Bounding an observable with 2-RDM conditions: 5 electrons in 6 orbitals of TiSF

TiSF, linear at the metal. It lies along z. Bond lengths in Å: Ti–S 2.09. We keep 5 electrons in 6 localized ROHF/def2-SVP orbitals of the doublet, and freeze the other 42. Filled in the mean field: 1 = πx(Ti–S), 2 = πy(Ti–S). Half filled: 3 = dxy(Ti). Empty: 4 = sd(Ti), 5 = πx*(Ti–S), 6 = πy*(Ti–S).

H = Σ h_pq E_pq + ½ Σ (pq|rs)(E_pq E_rs − δ_qr E_ps), where E_pq = a_p†a_q + b_p†b_q, and a and b annihilate up and down electrons. Our bounds are for this finite model, defined by these rounded integrals, with h_pq = h_qp, (pq|rs) = (qp|rs) = (rs|pq) and all others zero. All energies are in millihartree.
h11 = −1744, h22 = −1744, h33 = −1666, h44 = −1354, h55 = −1593, h66 = −1593, h15 = −29, h26 = −29
(11|11) = 405, (11|22) = 366, (11|33) = 287, (11|44) = 242, (11|55) = 316, (11|66) = 302, (22|22) = 405, (22|33) = 287, (22|44) = 242, (22|55) = 302, (22|66) = 316, (33|33) = 700, (33|44) = 415, (33|55) = 567, (33|66) = 567, (44|44) = 324, (44|55) = 377, (44|66) = 377, (55|55) = 549, (55|66) = 510, (66|66) = 549
(12|12) = 19, (13|13) = 4, (14|14) = 6, (15|15) = 66, (16|16) = 5, (23|23) = 4, (24|24) = 6, (25|25) = 5, (26|26) = 66, (34|34) = 18, (35|35) = 23, (36|36) = 23, (45|45) = 8, (46|46) = 8, (56|56) = 19
(11|15) = −38, (11|26) = −28, (22|15) = −28, (22|26) = −38, (33|15) = 121, (33|26) = 121, (44|15) = 63, (44|26) = 63, (55|15) = 97, (55|26) = 87, (66|15) = 87, (66|26) = 97
(12|16) = −5, (12|25) = −5, (12|34) = 4, (12|56) = 7, (13|24) = 2, (13|35) = 8, (14|23) = 2, (14|45) = 2, (15|26) = 55, (16|25) = 5, (16|34) = 3, (16|56) = 5, (23|36) = 8, (24|46) = 2, (25|34) = 3, (25|56) = 5, (34|56) = 8, (35|46) = −1, (36|45) = −1

We want two-sided bounds on A = d6, the probability that πy*(Ti–S) is doubly occupied, in the lowest doublet. Which conditions matter for it? The variational 2-RDM (two-electron reduced density matrix) lower bound, or bootstrap, is a semidefinite program. Its unknowns are the one- and two-body moments (expectation values), and it minimizes ⟨H⟩ under conditions that the true state meets. The moments that it finds, the minimizer, need not be those of any state. They can be taken real, and averaged over spin rotations and the changes of orbitals' signs that leave H unchanged. For an open shell, averaging over rotations makes the program smaller but the bound weaker. We start with the sum rules ⟨N⟩ = 5, ⟨E_pq N⟩ = 5⟨E_pq⟩ and ⟨S²⟩ = ¾, and with ⟨O†O⟩ ≥ 0 for every O that removes two electrons (the P condition), adds two (Q) or moves one (G). To bound A, we minimize ⟨A⟩ or ⟨−A⟩ instead, with the ceiling ⟨H⟩ ≤ −5299.23, which is just above the energy of CI in the configurations 221000, 111011, 121010, 211001, 021020, 201002, 011021, 101012, 210110, 120101, 201200 and 021200. We build several such CI states with the help of the exact eigenvector, and pick one with a small error. At each step we try further conditions, going on to larger ones, up to a limit, if none gains much. We shortlist them by their results, and from that list keep the cheapest that narrows the range at least half as much as the best. Tables also give the gain in the energy bound.

For orbital 1, say, α1 = a1†a1, β1 = b1†b1, α1′ = 1 − α1, n1 = E11, m1 = 2 − n1, q1 = n1 − 1, S1 is its spin, and z1, s1 and d1 project on zero, single and double occupation. A configuration lists the number of electrons in each orbital. We compare with a trial state, here the lowest doublet eigenvector, at −5299.409. Its main configurations, with their weights rounded down, are 221000 92.1%, 111011 2.6%, 121010 1.3%, 211001 1.3%, 021020 0.96%, 201002 0.96%. Numbers are computed in floating point unless they are called proved. Proved bounds are rounded outwards. Unproved energies and gains can be off by 1 in their last digit, as we round them so that they add up. Working uses the printed numbers, an expectation value given without working uses the unrounded moments, and a 0 may be a small number rounded.

The trial state has ⟨A⟩ = 0.0115. Adding λA to H, made Hermitian, would change its energy by λ⟨A⟩ − ½χλ² to second order, with χ = 0.0379 per hartree. So actual states with a small extra energy g can shift ⟨A⟩ by about √(2χg). P, Q and G bound the energy by −5304.836, which is g = 5.606 below the ceiling, and that suggests a range of ±0.0206. Diagonalizing H + λA for all λ shows that actual doublet states within that g shift it by −0.0114 and +0.0300 at most.

Step 1. The range is 0.0001 to 0.0627, a width of 0.0626. We always look at the end that is further from the trial state's value. Here that is the upper end, the minimizer of ⟨−A⟩. We show a few of the moments, rounded, in units of 10⁻⁴. We mostly pick ones that differ a lot from the trial state's, or that A or a test below depends on.
moment | meaning | trial state | minimizer
d6 | πy*(Ti–S) doubly occupied | 115 | 627
q3 | excess electrons in dxy(Ti) | −17 | −601
s3 | dxy(Ti) singly occupied | 9982 | 9375
q3n5 | excess electrons in dxy(Ti) times electrons in πx*(Ti–S) | −9 | −566
q3n6 | excess electrons in dxy(Ti) times electrons in πy*(Ti–S) | −9 | −1153
E62² | a pair from πy(Ti–S) to πy*(Ti–S) | −1795 | −3229
E51E62 | electrons from πx(Ti–S) to πx*(Ti–S) and from πy(Ti–S) to πy*(Ti–S) | −2918 | −3169
Against the trial state, the minimizer changes the terms of H that move no electrons by +16.81. Among the others, it saves most on moving a pair from πy(Ti–S) to πy*(Ti–S) (−9.46).

In the first two steps we search separately for broken equations ⟨[H, E_pq]⟩ = 0, and may reserve a numbered test for one of them, even if other kinds of test promise more. To find the other numbered tests, we scan thousands of simple inequalities at the minimizer, and pick a few that it breaks, favouring short ones with a large estimated gain.

(1) An eigenstate's energy doesn't change to first order when πy(Ti–S) is rotated into πy*(Ti–S), so ⟨[H, E62]⟩ = 0. We write out the commutator's largest terms, with the moments as plain numbers, and add the others last.
⟨[H, E62]⟩ = ⟨135 E62² + 360 E62 + 115 E51E62 − 67.5 m2n6 + 98 n6 + 115 E62E15 + 234 q3 + …⟩ = 135(−0.3229) + 360(0.1102) + 115(−0.3169) − 67.5(0.2262) + 98(0.152) + 115(0.1239) + 234(−0.0601) + 32.97 ≈ −7.58, which is impossible.

(2) An odd number of electrons in πx*(Ti–S) and πy*(Ti–S) leaves a net spin. With Y = 2 q3 + n5 + n6 − 1 and T = S5 + S6, Y + 2Tz is odd, so its square is at least 1, and averaging over rotations gives 3Y² + 4T² ≥ 3.
⟨Y²⟩ = ⟨5 − 4 q3 − n5 − n6 − 4 s3 + 2 d5 + 2 d6 + 4 q3n5 + 4 q3n6 + 2 n5n6⟩ = 50000 − 4(−601) − 733 − 1520 − 4(9375) + 2(154) + 2(627) + 4(−566) + 4(−1153) + 2(501) = 8339
⟨T²⟩ = ⟨¾ s5 + ¾ s6 + 2 S5·S6⟩ = ¾(426) + ¾(266) + 2(−11) = 497
⟨3Y² + 4T² − 3⟩ = 3(8339) + 4(497) − 30000 = −2995, which is impossible. The trial state gives 2108.

(3) X = 2 q3 + n5 + n6 takes integer values, so X² ≥ X.
⟨X⟩ = ⟨2 q3 + n5 + n6⟩ = 2(−601) + 733 + 1520 = 1051
⟨X²⟩ = ⟨4 + n5 + n6 − 4 s3 + 2 d5 + 2 d6 + 4 q3n5 + 4 q3n6 + 2 n5n6⟩ = 40000 + 733 + 1520 − 4(9375) + 2(154) + 2(627) + 4(−566) + 4(−1153) + 2(501) = 441
⟨½X(X − 1)⟩ = ½(441) − ½(1051) = −305, which is impossible. The trial state gives 589.

Erdahl's T1 condition is ⟨O†O + OO†⟩ ≥ 0 for any sum O of products of three annihilators. The three-body terms cancel. T2 is like T1, but for products of a creator followed by two annihilators. T2′ extends T2 by letting each of its two squares add its own single annihilators, on any of the same orbitals, to O. Braces limit O to some orbitals. Three sets in braces give the orbitals for each of O's three factors. We can ask that a few orbitals have a positive reduced density matrix, with only the electron numbers and spins that the other orbitals can complete. Its higher moments are new unknowns, shared with any other condition on those orbitals. The Brillouin conditions are ⟨[H, E_pq]⟩ = 0, which holds in any eigenstate.
A condition's cost is its number of Lagrange multipliers: one for an equation or inequality, and r(r + 1)/2 for each spin block with r rows, which makes 2034 for P, Q and G.
To search for good orbitals for a type of condition, we estimate the gains of many choices for the end that we look at, solve with up to three of the most promising, and list the best for that end. Other candidates may just take the orbitals of a numbered test. In all we solve with 14 conditions, and list 8.
condition | cost | energy gain | least ⟨A⟩ | greatest ⟨A⟩ | width
(2) alone | 1 | 0.181 | 0.0001 | 0.0608 | 0.0607
(1) alone | 1 | 0.000 | 0.0001 | 0.0623 | 0.0622
density matrix of {2,6} | 15 | 0.000 | 0.0001 | 0.0613 | 0.0612
Brillouin conditions | 15 | 0.000 | 0.0001 | 0.0622 | 0.0621
(3) for every choice of orbitals | 60 | 0.339 | 0.0002 | 0.0612 | 0.0610
T2 on {6}†{1,2}{1,5,6} | 81 | 0.002 | 0.0001 | 0.0589 | 0.0588
T1 on {2,3,4,6} | 220 | 0.172 | 0.0001 | 0.0606 | 0.0605
T2′ on {3,6}†{2,3}{2,6} | 231 | 0.027 | 0.0001 | 0.0562 | 0.0561
The Brillouin conditions close 0% of the energy gap, and 1% of the range. We keep T2 on {6}†{1,2}{1,5,6}.

Step 2. We look at the upper end, the minimizer of ⟨−A⟩.
moment | meaning | trial state | minimizer
d6 | πy*(Ti–S) doubly occupied | 115 | 589
s3 | dxy(Ti) singly occupied | 9982 | 9322
m2q3 | holes in πy(Ti–S) times excess electrons in dxy(Ti) | −9 | −1004
S1·S4 | spin correlation of πx(Ti–S) and sd(Ti) | −1 | 40
E62² | a pair from πy(Ti–S) to πy*(Ti–S) | −1795 | −3332

(4) While sd(Ti) holds one electron, the other orbitals have spin 0 or 1, to make ½ in all. Then S4·S = ½(S² + S4² − (S − S4)²) is ¾ or −¼. So S4·S ≤ ¾ s4.
⟨S4·S⟩ = ⟨¾ s4 + S1·S4 + S2·S4 + S3·S4 + S4·S5 + S4·S6⟩ = ¾(464) + 40 + 26 + (−2) + 41 + 31 = 484
⟨¾ s4 − S4·S⟩ = ¾(464) − 484 = −136, which is impossible. The trial state gives 0.6.

(5) X = m2 + q3 + n5 − n4 takes integer values, so X² ≥ X.
⟨X⟩ = ⟨m2 + q3 + n5 − n4⟩ = 1335 + (−668) + 696 − 492 = 871
⟨X²⟩ = ⟨1 + m2 + n4 + n5 + 2 z2 − s3 + 2 d4 + 2 d5 + 2 m2q3 − 2 m2n4 + 2 m2n5 − 2 q3n4 + 2 q3n5 − 2 n4n5⟩ = 10000 + 1335 + 492 + 696 + 2(360) − 9322 + 2(14) + 2(143) + 2(−1004) − 2(766) + 2(448) − 2(−490) + 2(−551) − 2(574) = 321
⟨½X(X − 1)⟩ = ½(321) − ½(871) = −275, which is impossible. The trial state gives 602.

Doublet or quartet limits O to that spin. A triangle inequality says that the probabilities of an occupation pattern on three spin orbitals and of its opposite have a nonnegative sum.
We solve with 15 conditions, and list 9.
condition | cost | energy gain | least ⟨A⟩ | greatest ⟨A⟩ | width
(4) alone | 1 | 0.142 | 0.0001 | 0.0580 | 0.0579
(5) alone | 1 | 0.193 | 0.0001 | 0.0576 | 0.0575
(4) for every choice of orbitals | 6 | 0.142 | 0.0001 | 0.0580 | 0.0579
Brillouin conditions | 15 | 0.000 | 0.0001 | 0.0581 | 0.0580
T1 on {2,3,4,6} | 220 | 0.170 | 0.0001 | 0.0570 | 0.0569
quartet T2 on {2,3,4,6} | 300 | 0.056 | 0.0001 | 0.0572 | 0.0571
density matrices of {1,4,5}, {2,3,6} and {2,4,6} | 312 | 1.109 | 0.0003 | 0.0469 | 0.0466
T2 on {2,3,6} | 423 | 0.272 | 0.0001 | 0.0543 | 0.0542
all triangle inequalities | 440 | 0.018 | 0.0001 | 0.0583 | 0.0582
We keep the density matrices of {1,4,5}, {2,3,6} and {2,4,6}.

Step 3. We look at the upper end, the minimizer of ⟨−A⟩.
moment | meaning | trial state | minimizer
d6 | πy*(Ti–S) doubly occupied | 115 | 469
q3 | excess electrons in dxy(Ti) | −17 | −567
s3 | dxy(Ti) singly occupied | 9982 | 9426
m2n6 | holes in πy(Ti–S) times electrons in πy*(Ti–S) | 881 | 1957
E62² | a pair from πy(Ti–S) to πy*(Ti–S) | −1795 | −2732

(6) An odd number of electrons in πy(Ti–S), dxy(Ti), sd(Ti) and πy*(Ti–S) leaves a net spin. With Y = m2 − q3 − n4 − n6 and T = S2 + S3 − S4 + S6, Y + 2Tz is odd, so 3Y² + 4T² ≥ 3.
⟨Y²⟩ = ⟨1 + m2 + n4 + n6 + 2 z2 − s3 + 2 d4 + 2 d6 − 2 m2q3 − 2 m2n4 − 2 m2n6 + 2 q3n4 + 2 q3n6 + 2 n4n6⟩ = 10000 + 1207 + 389 + 1382 + 2(301) − 9426 + 2(8) + 2(469) − 2(−648) − 2(476) − 2(1957) + 2(−386) + 2(−827) + 2(458) = 28
⟨T²⟩ = ⟨¾ s2 + ¾ s3 + ¾ s4 + ¾ s6 + 2 S2·S3 − 2 S2·S4 + 2 S2·S6 − 2 S3·S4 + 2 S3·S6 − 2 S4·S6⟩ = ¾(605) + ¾(9426) + ¾(373) + ¾(444) + 2(−105) − 2(−13) + 2(−255) − 2(−2) + 2(35) − 2(42) = 7432
⟨3Y² + 4T² − 3⟩ = 3(28) + 4(7432) − 30000 = −188, which is impossible. The trial state gives 142.

(7) This tests the amplitude for moving two electrons from πx(Ti–S) and πx*(Ti–S) to πy(Ti–S) and πy*(Ti–S) with the T1 operators u = a1a3a5 and v = a2a3a6, writing (u,v) for ⟨u†v + vu†⟩.
(u,u) = ⟨α1α3α5 + α1′α3′α5′⟩ = ⟨¼ m1 + ¼ n5 − ¼ m1q3 − ¼ m1n5 + ¼ q3n5 + ⅓ S1·S3 + ⅓ S1·S5 + ⅓ S3·S5⟩ = ¼(792) + ¼(795) − ¼(−534) − ¼(1102) + ¼(−544) + ⅓(−71) + ⅓(−311) + ⅓(36) ≈ 3.4
(v,v) = ⟨α2α3α6 + α2′α3′α6′⟩ = ⟨¼ m2 + ¼ n6 − ¼ m2q3 − ¼ m2n6 + ¼ q3n6 + ⅓ S2·S3 + ⅓ S2·S6 + ⅓ S3·S6⟩ = ¼(1207) + ¼(1382) − ¼(−648) − ¼(1957) + ¼(−827) + ⅓(−105) + ⅓(−255) + ⅓(35) ≈ 4.9
(u,v) = ⟨a2†a6†a5a1⟩ = ⟨⅙ E21E65 − ⅙ E61E25⟩ = ⅙(−111) − ⅙(21) = −22
For O = u + v, (O,O) = 3.4 + 4.9 + 2(−22) ≈ −36, which is impossible. The trial state gives 1.5.

We solve with 27 conditions, and list 10. From a long list like this one we also drop some at random, but never the best of all for that end.
condition | cost | energy gain | least ⟨A⟩ | greatest ⟨A⟩ | width
(6) alone | 1 | 0.014 | 0.0003 | 0.0468 | 0.0465
Brillouin conditions | 15 | 0.000 | 0.0004 | 0.0463 | 0.0459
T1 on {3}{1,2}{5,6} | 46 | 0.027 | 0.0003 | 0.0462 | 0.0459
density matrix of {1,3,5} | 104 | 0.361 | 0.0006 | 0.0453 | 0.0447
density matrices of {1,2,3}, {1,2,4}, {1,2,5} and {1,3,5} | 416 | 0.515 | 0.0006 | 0.0443 | 0.0437
T1 on {1,2,4,5,6} | 875 | 0.160 | 0.0005 | 0.0453 | 0.0448
T2 on {2,3,4,6}†{1,5}{1,2,5,6} | 1386 | 0.371 | 0.0005 | 0.0449 | 0.0444
density matrices of {1,2,5,6} and {2,3,5,6} | 1692 | 1.610 | 0.0016 | 0.0339 | 0.0323
all of T1 | 2695 | 0.611 | 0.0008 | 0.0429 | 0.0421
T2 on {1,3,4,5,6}†{3,6}{1,2,5,6} | 3480 | 0.209 | 0.0005 | 0.0446 | 0.0441
We keep the density matrices of {1,2,5,6} and {2,3,5,6}.

Step 4. We look at the upper end, the minimizer of ⟨−A⟩.
moment | meaning | trial state | minimizer
d6 | πy*(Ti–S) doubly occupied | 115 | 339
q3 | excess electrons in dxy(Ti) | −17 | −424
s3 | dxy(Ti) singly occupied | 9982 | 9573
m2n6 | holes in πy(Ti–S) times electrons in πy*(Ti–S) | 881 | 1751
E62² | a pair from πy(Ti–S) to πy*(Ti–S) | −1795 | −2903

(8) This tests the amplitude for moving two electrons from dxy(Ti) and πy*(Ti–S) to sd(Ti) and πx*(Ti–S) with the T1 operators u = a2a3a6 and v = a2a4a5.
(u,u) = ⟨α2α3α6 + α2′α3′α6′⟩ = ⟨¼ m2 + ¼ n6 − ¼ m2q3 − ¼ m2n6 + ¼ q3n6 + ⅓ S2·S3 + ⅓ S2·S6 + ⅓ S3·S6⟩ = ¼(1166) + ¼(1248) − ¼(−345) − ¼(1751) + ¼(−432) + ⅓(−123) + ⅓(−360) + ⅓(63) = 4
(v,v) = ⟨α2α4α5 + α2′α4′α5′⟩ = ⟨½ m2 − ¼ m2n4 − ¼ m2n5 + ¼ n4n5 + ⅓ S2·S4 + ⅓ S2·S5 + ⅓ S4·S5⟩ = ½(1166) − ¼(351) − ¼(440) + ¼(403) + ⅓(−33) + ⅓(19) + ⅓(47) = 497
(u,v) = ⟨a4†a5†a6a3⟩ = ⟨⅙ E43E56 − ⅙ E53E46⟩ = ⅙(−459) − ⅙(446) ≈ −151
For O = 5u + v, (O,O) = 25(4) + 497 + 10(−151) = −913, which is impossible. The trial state gives 249.

(9) This tests the amplitude for moving two electrons from dxy(Ti) and πy*(Ti–S) to sd(Ti) and πx*(Ti–S) with the T2 operators u = E34a2, v = E52a6 and w = E56a2.
(u,u) = ⟨½ m2 + ½ n4 + ½ m2q3 − ½ m2n4 − ½ q3n4 − 2 S3·S4⟩ = 621
(v,v) = ⟨n6 + ½ m2n5 − ½ m2n6 − ½ n5n6 − 2 S2·S5⟩ = 334
(w,w) = ⟨n6 + ½ m2n5 − ½ m2n6 − ½ n5n6 − 2 S5·S6⟩ = 424
(u,v) = ⟨−½ E43E56⟩ = 229
(u,w) = ⟨E43E56⟩ = −459
(v,w) = ⟨−½ n6 − ¼ m2n5 + ¼ m2n6 + ¼ n5n6 + S2·S5 − S2·S6 + S5·S6⟩ = 167
For O = u − v + w, (O,O) = 621 + 334 + 424 − 2(229) + 2(−459) − 2(167) = −331, which is impossible. The trial state gives 397.

We solve with 21 conditions, and list 10.
condition | cost | energy gain | least ⟨A⟩ | greatest ⟨A⟩ | width
(8) alone | 1 | 0.061 | 0.0017 | 0.0331 | 0.0314
(8) with any coefficients | 3 | 0.062 | 0.0017 | 0.0331 | 0.0314
(9) with any coefficients | 6 | 0.062 | 0.0016 | 0.0335 | 0.0319
Brillouin conditions | 15 | 0.105 | 0.0019 | 0.0332 | 0.0313
T2 on {3,5}†{2}{4,6} | 46 | 0.063 | 0.0016 | 0.0335 | 0.0319
density matrices of {1,2,3}, {1,2,4}, {1,3,4} and {1,3,5} | 416 | 0.384 | 0.0022 | 0.0323 | 0.0301
quartet T2 on {2,3,4,6}†{1,4,5,6}{3,4,5,6} | 820 | 0.009 | 0.0016 | 0.0338 | 0.0322
all of T1 | 2695 | 0.500 | 0.0022 | 0.0317 | 0.0295
doublet T2 on {1,2,3,5,6}†{1,5}{2,3,4,5,6} | 4560 | 1.379 | 0.0034 | 0.0268 | 0.0234
T2′ on {1,3,5,6}†{1,2,3,6}{1,2,5,6} | 6073 | 1.796 | 0.0043 | 0.0230 | 0.0187
We keep doublet T2 on {1,2,3,5,6}†{1,5}{2,3,4,5,6}.

In one more step we solve with 19 conditions, but the one that we would keep narrows the range by only 6%. We stop without it.

For comparison, we add whole conditions to P, Q and G in place of ours.
condition | cost | energy gap | width | width with the Brillouin conditions too
all of T1 | 2695 | 4.184 | 0.0520 | 0.0516
all of T2′ | 30201 | 0.394 | 0.0136 | 0.0133

For the member of the multiplet with Sz = S, which S₊ annihilates, instead of the average over rotations, P, Q and G alone would cost 5772 and leave an energy gap of 4.029.

For the conditions that we kept, the Lagrange multipliers write A and −A as constants plus terms with nonnegative expectation values (sum-of-squares certificates, too long to print). Rounding them and the trial state, checking in exact arithmetic and rounding the result outwards proves 0.0034 ≤ ⟨A⟩ ≤ 0.0268.